Rydberg blockade on a king's graph with vacancies (27 atoms), at detuning Δ = 1

27 atoms sit on a square grid of spacing 1 (dots are empty):
  1  2  3  4  5  .
  6  .  7  8  9 10
 11 12 13 14 15 16
 17 18 19 20 21 22
 23 24 25 26 27  .
A radius of 1.6 blockades 75 pairs. No such pair may be doubly excited. In units of half the Rabi frequency, H = −Σ σˣᵢ − Δk on the allowed configurations, where k counts excited atoms and Δ = 1. Bound the lowest energy E₀.

Bounds, including those on Hψ/ψ, ⟨k⟩ and the cliques' levels, are rounded outwards (lower ones down, upper ones up). Widths come from the printed bounds.

Keeping the blockade only inside the cliques {1,2,6}, {3,4,7,8}, {5}, {9,10,15,16}, {11,12}, {13,14}, {17,18,23,24}, {19,20,25,26}, {21,22,27} enlarges the space, which can only lower the energy. Each clique is then a superatom whose drive grows as √size, with lowest level −(1 + √(1 + 4×4))/2 > −2.562, −(1 + √(1 + 4×3))/2 > −2.303, −(1 + √(1 + 4×2))/2 = −2 and −(1 + √(1 + 4×1))/2 > −1.619, so E₀ ≥ −4×2.562 − 2×2.303 − 2×2 − 1.619 = −20.473.

Off-diagonal elements are ≤ 0, so E₀ ≥ min Hψ/ψ for any ψ > 0 (Barta). The N(k) configurations with k excitations leave at most F(k) atoms free to be excited. Take ψ = 0.77ᵏ. Then Hψ/ψ (last column) is lowest for an excited set that leaves the most free:
k | N | such a set | its free atoms | F | −k/0.77 − k − 0.77F ≥
0 | 1 | {} | {1…27} | 27 | −20.79
1 | 27 | {1} | {3,4,5,7…27} | 24 | −20.78
2 | 276 | {1,3} | {5,9…27} | 20 | −20
3 | 1373 | {1,11,23} | {3,4,5,7,8,9,10,13,14,15,16,19,20,21,22,25,26,27} | 18 | −20.76
4 | 3560 | {1,3,11,23} | {5,9,10,13,14,15,16,19,20,21,22,25,26,27} | 14 | −19.98
5 | 4805 | {1,3,5,11,23} | {13,14,15,16,19,20,21,22,25,26,27} | 11 | −19.97
6 | 3231 | {1,3,11,13,23,25} | {5,9,10,15,16,21,22,27} | 8 | −19.96
7 | 1004 | {1,3,5,11,13,23,25} | {15,16,21,22,27} | 5 | −19.95
8 | 127 | {1,3,5,11,13,23,25,27} | {15,16} | 2 | −19.93
9 | 4 | {1,3,5,11,13,15,23,25,27} | {} | 0 | −20.69
So this ψ gives E₀ ≥ −20.79. From above, ψ = 0.75ᵏ weights the rows by N×0.5625ᵏ ≈ 1, 15.2, 87.3, 244, 356, 271, 102, 17.9, 1.27, 0.0226. The unrounded weights give ⟨k⟩ ≥ 4.059, so E₀ ≤ −(1 + 2/0.75)⟨k⟩ ≤ −14.88.

Now let ψ be any function of k. Barta gives E₀ ≥ −20.02 if every ratio r(k) = ψ(k+1)/ψ(k) has F(k)r(k) ≤ 20.02 − k − k/r(k−1). Rounding each down:
  r(0) = 20.02/27 → 0.741
  r(1) = (20.02 − 1 − 1/0.741)/24 → 0.736
  r(2) = (20.02 − 2 − 2/0.736)/20 → 0.765
  r(3) = (20.02 − 3 − 3/0.765)/18 → 0.727
  r(4) = (20.02 − 4 − 4/0.727)/14 → 0.751
  r(5) = (20.02 − 5 − 5/0.751)/11 → 0.76
  r(6) = (20.02 − 6 − 6/0.76)/8 → 0.765
  r(7) = (20.02 − 7 − 7/0.765)/5 → 0.773
  r(8) = (20.02 − 8 − 8/0.773)/2 → 0.835
and finally 20.02 − 9 − 9/0.835 ≈ 0.24 ≥ 0. This is a tridiagonal eigenproblem with squared off-diagonals (k+1)F(k) = 27, 48, 60, 72, 70, 66, 56, 40, 18. Rayleigh's upper bound replaces F(k) by its mean (k+1)N(k+1)/N(k), giving 27, 2²×276/27 ≈ 40.9, 3²×1373/276 ≈ 44.8, 4²×3560/1373 ≈ 41.5, 5²×4805/3560 ≈ 33.7, 6²×3231/4805 ≈ 24.2, 7²×1004/3231 ≈ 15.2, 8²×127/1004 ≈ 8.10, 9²×4/127 ≈ 2.55.

Barta's and Rayleigh's bounds, each optimized separately, with parameters counted after symmetry and widths relative to the 6.971 that driving provably gains below −9:
  ψ(k), from the two tridiagonal eigenvalues (9 parameters): [−20.0134, −14.9723], 72%
  a factor per excited atom (27 parameters, 0.2 s): [−18.8767, −15.8636], 43%
  × a function of k (35 parameters, 0.2 s): [−17.8915, −15.8818], 29%
  × a factor per free atom (60 parameters, 2 s): [−16.5200, −15.9546], 8.1%
  eigenvector (all 14,408 configurations): [−15.9711, −15.9710]

Elsewhere ψ(k) gives [−5.77, −5.19] at Δ = −4, [−15.14, −11.55] at Δ = 0, [−26.06, −20.20] at Δ = 2 and [−180.91, −180.12] at Δ = 20. For large Δ the ends approach −9Δ − 18/Δ and −9Δ − 2.55/Δ.